Bound states of a network with seven attractive vertices and two leads

The wires are AG, DG, FI, GJ, IK, IL, LM of length 1; AB, AC, CD, DE, EF, GH of length 2. Half-infinite leads start at E and L. A continuous ψ has the energy ∫ψ′² + Σαψ(vertex)², with α = −1 at C, D, F, H, I, J and K; α = 0 at A, E, G and L; α = 2 at B and M. Count the levels λ = −κ² below the continuum, and bound them.

Bounds on λ and κ are rounded outwards (lower ones down, upper ones up), and for the supersolution κ coth κℓ is rounded down and κ/sinh κℓ up. Percentages and factors come from the printed bounds, and are rounded up.

For given vertex values, named after the vertices, the least energy is approached with ψ linear on the wires and nearly constant on the leads:

2A² + 5B²/2 + D² + E² + F²/2 + 7G²/2 − H²/2 + 2I² + 2L² + 3M² − AB − AC − 2AG − CD − DE − 2DG − EF − 2FI − GH − 2GJ − 2IK − 2IL − 2LM
= (5/2)(B − A/5)² − (1/2)(H + G)² + 3(M − L/3)² + (5/3)(L − 3I/5)² + (19/10)(A − 5C/19 − 10G/19)² − (5/38)(C + 19D/5 + 2G)² + (29/10)(D − 5E/29)² + (53/58)(E − 29F/53)² + (12/53)(F − 53I/12)² + 4(G − J/4)² − (1/4)J² − (181/60)(I + 60K/181)² + (60/181)K².

With four negative squares, there are exactly four negative levels.

Cutting every wire at its midpoint lowers all levels, and forcing ψ = 0 at a vertex's neighbours raises the lowest. Either way, each attractive vertex is left at the centre of a star, whose κ solves one equation.

vertex | cut star | pinned star
C | κ[2 tanh(κ)] = 1, κ ≤ 0.772 | unbound: Σ1/ℓ = 1 ≥ 1
D | κ[tanh(κ/2) + 2 tanh(κ)] = 1, κ ≤ 0.67 | unbound: Σ1/ℓ = 2 ≥ 1
F | κ[tanh(κ/2) + tanh(κ)] = 1, κ ≤ 0.888 | unbound: Σ1/ℓ = 3/2 ≥ 1
H | κ[tanh(κ)] = 1, κ ≤ 1.2 | κ[coth(2κ)] = 1, κ ≥ 0.957
I | κ[3 tanh(κ/2)] = 1, κ ≤ 0.84 | unbound: Σ1/ℓ = 3 ≥ 1
J, K | κ[tanh(κ/2)] = 1, κ ≤ 1.544 | unbound: Σ1/ℓ = 1 ≥ 1

So −2.39 ≤ λ₁ ≤ −0.915.

For given vertex values, the least energy plus κ²∫ψ² is a quadratic form. Its matrix Q has the diagonal α + κ×(leads) + Σκ coth κℓ and the off-diagonals −κ/sinh κℓ. At κ = 1.02, (κ coth κℓ, κ/sinh κℓ) is (1.324, 0.846) for ℓ = 1; (1.055, 0.270) for ℓ = 2. Rounded down and applied to (1, 1, 1, 2, 3, 25, 3, 15, 39, 8, 102, 10, 3), Q gives

A: 3.434×1 − 0.270×(1 + 1) − 0.846×3 = 0.356
B: 3.055×1 − 0.270×1 = 2.785
C: 1.110×1 − 0.270×(1 + 2) = 0.3
D: 2.434×2 − 0.270×(1 + 3) − 0.846×3 = 1.25
E: 3.130×3 − 0.270×(2 + 25) = 2.1
F: 1.379×25 − 0.270×3 − 0.846×39 = 0.671
G: 5.027×3 − 0.846×(1 + 2 + 8) − 0.270×15 = 1.725
H: 0.055×15 − 0.270×3 = 0.015
I: 2.972×39 − 0.846×(25 + 102 + 10) = 0.006
J: 0.324×8 − 0.846×3 = 0.054
K: 0.324×102 − 0.846×39 = 0.054
L: 3.668×10 − 0.846×(39 + 3) = 1.148
M: 3.324×3 − 0.846×10 = 1.512

Such a positive vector with no negative row (a supersolution) makes Q positive semidefinite, so λ₁ ≥ −1.0404. In general Q has one negative pivot for each level below −κ². Take the pivots from A to M.

At κ = 1.016 they are 3.43, 3.03, 1.08, 2.36, 3.09, 1.35, 4.48, 0.035, 2.44, 0.088, 0.028, 0.314, 1.04, and at 1.015 the negative one is M's −0.78, so −1.0323 ≤ λ₁ ≤ −1.0302.
At κ = 0.999 they are 3.39, 3.01, 1.05, 2.31, 3.04, 1.32, 4.42, 0.019, 2.39, 0.0017, 0.0089, −6.98, 3.42, and at 0.998 the negative ones are J's −0.0073 and L's −7.8, so −0.9981 ≤ λ₂ ≤ −0.9960.
At κ = 0.772 they are 2.88, 2.80, 0.650, 1.70, 2.39, 0.987, 3.54, −0.188, 1.74, 0.00061, −0.295, 3.47, 2.95, and at 0.771 the negative ones are H's −0.19, J's −0.00027 and K's −0.25, so −0.5960 ≤ λ₃ ≤ −0.5944.
At κ = 0.429 they are 2.29, 2.53, 0.145, −0.057, 5.09, 0.639, 15.3, −0.396, 0.548, −0.017, 0.159, 2.59, 2.70, and at 0.428 the negative ones are D's −0.071, H's −0.40, J's −0.020 and K's −0.14, so −0.18405 ≤ λ₄ ≤ −0.18318.

Against those upper bounds, κ² of the deepest cut stars overstates the binding energies by at most a factor of 2.4, a factor of 2.4, a factor of 2.5 and a factor of 4.4, and the supersolution, with κ set just above the numerical ground state's, overstates the first by at most 1.00%.

With R the inverse of the zero-energy form's matrix, changing one α by −1/Rᵥᵥ makes that form singular, and a level passes through zero.

vertex | α | Rᵥᵥ | the count becomes
A | 0 | 5/12 | 5 for α < −12/5
B | 2 | 5/12 | 5 for α < −2/5
C | −1 | −19/12 | 3 for α ≥ −7/19 ≈ −0.368
D | −1 | 5/12 | 5 for α < −17/5
E | 0 | 29/12 | 5 for α < −12/29 ≈ −0.414
F | −1 | 53/12 | 5 for α < −65/53 ≈ −1.23
G | 0 | 0 | 4 for every α
H | −1 | −2 | 3 for α ≥ −1/2
I | −1 | 0 | 4 for every α
J | −1 | −4 | 3 for α ≥ −3/4
K | −1 | 181/60 | 5 for α < −241/181 ≈ −1.33
L | 0 | 3/5 | 5 for α < −5/3
M | 2 | 2/5 | 5 for α < −1/2